One electron in Li₃He₃¹⁴⁺, with neighbouring nuclei 0.5 bohr apart

Nuclei of charges 3, 2, 3, 2, 3 and 2 are fixed in order round a regular hexagon of side 0.5 bohr. In atomic units and in the continuum, an electron has h = −∇²/2 − Σ Zₖ/rₖ. Bound its lowest level E.

Final and intermediate bounds are rounded outwards (lower ones down, upper ones up), with their coefficients and those of P rounded in the safe direction and distances between nuclei down. Gaps come from the printed bounds.

1. The united atom. With kinetic shares 1/5, 2/15, 1/5, 2/15, 1/5, 2/15, h is an average of atoms of charge 15, so E ≥ −15²/2 = −112.5.

2. One function on each nucleus. With K = (κ² − ∇²)/2, each 1/rₖ is K/κ on e^(−κrₖ) and at most K/(2κ) on its K-orthogonal complement (Coulomb Sturmians). In K's inner product their normalized overlap is S = (1 + κd)e^(−κd) at distance d. So h's nth level is at least −κ²/2 if Σ Zₖ + λₙ ≤ 2κ, where λₙ is the nth largest eigenvalue of SₖₗZₗ.
At κ = 9.06, S is at most 0.0597 (d = 0.5), 0.0035 (d = 0.5√3) and 0.0012 (d = 1), and λ₁ is at most the largest row sum with the weights 1, 0.33, 1, 0.33, 1, 0.33:
nuclei 1, 3 and 5: 3 + 1.32·0.0597 + 6·0.0035 + 0.66·0.0012 ≤ 3.101
nuclei 2, 4 and 6: 2 + (6·0.0597 + 1.32·0.0035 + 3·0.0012)/0.33 ≤ 3.111
As 15 + 3.111 ≤ 2·9.06, E ≥ −9.06²/2 ≥ −41.05.

3. Sharing between pairs of nuclei. Take a charge 1/2 from each end of 1–3, 1–5, 3–5 and a charge 2 from each end of 1–4, 2–5, 3–6, and share the kinetic energy in proportion to charge. That makes h an average of diatomics h′ with charges 15/2 and 15/2. Rounding a length down only lowers the lowest level of h′ (Lieb and Simon). Let R be a diatomic's length, and r₁ and r₂ the distances to its ends. Put ξ = (r₁ + r₂)/R, η = (r₂ − r₁)/R, x = η² and ψ = (ξ + c)^σ·e^(−pξ)P(x), with σ = 15R/(2p) − 1. Then h′ψ/ψ + 2p²/R² = (GP/P − f)/(2r₁r₂), where y = 1/(ξ + c),
f = σ[2pc + σ + 1 − 2(p(c² − 1) + cσ)y + (σ − 1)(c² − 1)y²] and GP = (1 − x)(p²P − 2P′ − 4xP″) + 4xP′.
By Barta's inequality, P > 0 and GP ≥ P·max f prove that h′ is at least −2p²/R². P comes from the power series, and a polynomial is nonnegative on [0, 1] if its coefficients' running sums are.
R = 0.866, p = 3.75: σ = 12.99/7.5 − 1 = 0.732, and c = 0.9 gives f ≤ 6.209 + 0.079y + 0.038y² ≤ 6.262 for 0 < y ≤ 1/1.9. P = 1 + 3.9x + 3.31x² + 1.24x³ + 0.27x⁴ has GP − 6.262P = 0.0005 + 0.03945x − 0.024095x² + 0.085745x³ + 4.108635x⁴ − 3.796875x⁵, with running sums 0.0005, 0.03995, 0.015855, 0.1016, 4.210235, 0.41336. So h′ ≥ −2·3.75²/0.866² ≥ −37.51.
R = 1, p = 4.26: σ = 15/8.52 − 1 ≈ 0.76056, and c = 0.9 gives f ≤ 7.172 + 0.190y + 0.035y² ≤ 7.282 for 0 < y ≤ 1/1.9. P = 1 + 5.43x + 6.11x² + 3x³ + 0.85x⁴ has GP − 7.282P = 0.0056 + 0.112608x + 0.047348x² + 0.114964x³ + 15.99296x⁴ − 15.42546x⁵, with running sums 0.0056, 0.118208, 0.165556, 0.28052, 16.27348, 0.84802. So h′ ≥ −2·4.26²/1² ≥ −36.30.
Hence E ≥ −0.2·37.51 − 0.8·36.30 ≥ −36.55.

4. A trial state. Put (3 + 3s + s²)e^(−s) at the centre of charge, with s = 5.7r. Its kinetic energy is (3/22)·5.7², and its potential is 5.7·v(s), with v = 1/s − (1/s + 148/99 + 98s/99 + 4s²/11 + 2s³/27 + 2s⁴/297)e^(−2s).
Charge 15 at distance 0.5: s = 2.85 and v ≥ 0.31815.
So E ≤ (3/22)·5.7² − 5.7·(15·0.31815) ≤ −22.77.

Result: −36.55 ≤ E ≤ −22.77. Relative to the trial state's total binding, 22.77, the gaps are 394% (united atom), 80.3% (Sturmians) and 60.5% (pairs of nuclei). A Gaussian basis gives −24.13 (uncertified), 12.42 above the lower bound and 1.36 below the upper. The nuclei repel by 36/0.5 + 39/(0.5√3) + 18 ≥ 135.03, so the total is at least 98.48, above the −9/2 of separated nuclei.

Second case. Nuclei of charges 3, 2, 3, 2, 3 and 2 are fixed in order round a regular hexagon of side 1.2 bohr.

1. The united atom. As in the last case.

2. One function on each nucleus.
At κ = 9.01, S is at most 0.0003 (d = 1.2), 0.0001 (d = 1.2√3) and 0.0001 (d = 2.4), and λ₁ is at most the largest row sum with the weights 1, 0.01, 1, 0.01, 1, 0.01:
nuclei 1, 3 and 5: 3 + 0.04·0.0003 + 6·0.0001 + 0.02·0.0001 ≤ 3.001
nuclei 2, 4 and 6: 2 + (6·0.0003 + 0.04·0.0001 + 3·0.0001)/0.01 ≤ 2.211
As 15 + 3.001 ≤ 2·9.01, E ≥ −9.01²/2 ≥ −40.60.

3. A ball around each nucleus. For any vector field F, −∇² ≥ div F − F². Take F outward, of size Z(1 − x²) with x = r/a, in disjoint balls of radius a, and zero outside. In a ball that leaves the potential −W, with W ≤ Z²(1 − x²)²/2 + 2Zx/a + Σ Zₖ/(dₖ − ax), summed over the other nuclei at distances dₖ. That sum is convex, so it lies below its chord. The resulting quartic is convex for x ≥ 0.6, and below that x² − x⁴/2 ≥ 0.82x². Outside the balls the attraction is harmonic, so it peaks on a surface, where it's below W. Hence E ≥ −max W.
Nuclei 1, 3 and 5, a = 0.6: the chord runs from 4/1.2 + 6/2.078 + 2/2.4 ≤ 7.055 to 4/0.6 + 6/1.478 + 2/1.8 ≤ 11.84, so
W ≤ 11.555 + 14.79x − 9x² + 9x⁴/2 ≤ max(11.555 + 0.6·14.79 − 0.36·7.38, 21.845) ≤ 21.85.
Nuclei 2, 4 and 6, a = 0.6: the chord runs from 6/1.2 + 4/2.078 + 3/2.4 ≤ 8.175 to 6/0.6 + 4/1.478 + 3/1.8 ≤ 14.38, so
W ≤ 10.175 + 12.88x − 4x² + 2x⁴ ≤ max(10.175 + 0.6·12.88 − 0.36·3.28, 21.055) ≤ 21.06.
So E ≥ −21.85.

4. A trial state. Put e^(−s) at nucleus 1, with s = 3r. Its kinetic energy is (1/2)·3², and its potential is 3·v(s), with v = 1/s − (1/s + 1)e^(−2s).
Charge 3 at the centre: v = 1.
Charge 4 at distance 1.2: s = 3.6 and v ≥ 0.27682.
Charge 6 at distance 1.2√3: s ≤ 6.2354 and v ≥ 0.16037.
Charge 2 at distance 2.4: s = 7.2 and v ≥ 0.13888.
So E ≤ (1/2)·3² − 3·(3 + 4·0.27682 + 6·0.16037 + 2·0.13888) ≤ −11.54.

Result: −21.85 ≤ E ≤ −11.54. Relative to the trial state's total binding, 11.54, the gaps are 875% (united atom), 252% (Sturmians) and 89.3% (balls). A Gaussian basis gives −12.17 (uncertified). The nuclei repel by 36/1.2 + 39/(1.2√3) + 18/2.4 ≥ 56.26, so the total is at least 34.41, above the −9/2 of separated nuclei.

Third case. Nuclei of charges 3, 2, 3, 2, 3 and 2 are fixed in order round a regular hexagon of side 2 bohr.

1. The united atom. As in the last case.

2. A ball around each nucleus.
Nuclei 1, 3 and 5, a = 1: the chord runs from 4/2 + 6/3.464 + 2/4 ≤ 4.233 to 4 + 6/2.464 + 2/3 ≤ 7.102, so
W ≤ 8.733 + 8.869x − 9x² + 9x⁴/2 ≤ max(8.733 + 0.6·8.869 − 0.36·7.38, 13.102) = 13.102.
Nuclei 2, 4 and 6, a = 1: the chord runs from 6/2 + 4/3.464 + 3/4 ≤ 4.905 to 6 + 4/2.464 + 3/3 ≤ 8.624, so
W ≤ 6.905 + 7.719x − 4x² + 2x⁴ ≤ max(6.905 + 0.6·7.719 − 0.36·3.28, 12.624) = 12.624.
So E ≥ −13.102.

3. A trial state. Put e^(−s) at nucleus 1, with s = 3r. Its kinetic energy is (1/2)·3², and its potential is 3·v(s), with v = 1/s − (1/s + 1)e^(−2s).
Charge 3 at the centre: v = 1.
Charge 4 at distance 2: s = 6 and v ≥ 0.16665.
Charge 6 at distance 2√3: s ≤ 10.393 and v ≥ 0.096218.
Charge 2 at distance 4: s = 12 and v ≥ 0.083333.
So E ≤ (1/2)·3² − 3·(3 + 4·0.16665 + 6·0.096218 + 2·0.083333) ≤ −8.731.

Result: −13.102 ≤ E ≤ −8.731. Relative to the trial state's total binding, 8.731, the gaps are 1189% (united atom) and 50.1% (balls). The nuclei repel by 36/2 + 39/(2√3) + 18/4 ≥ 33.758, so the total is at least 20.656, above the −9/2 of separated nuclei.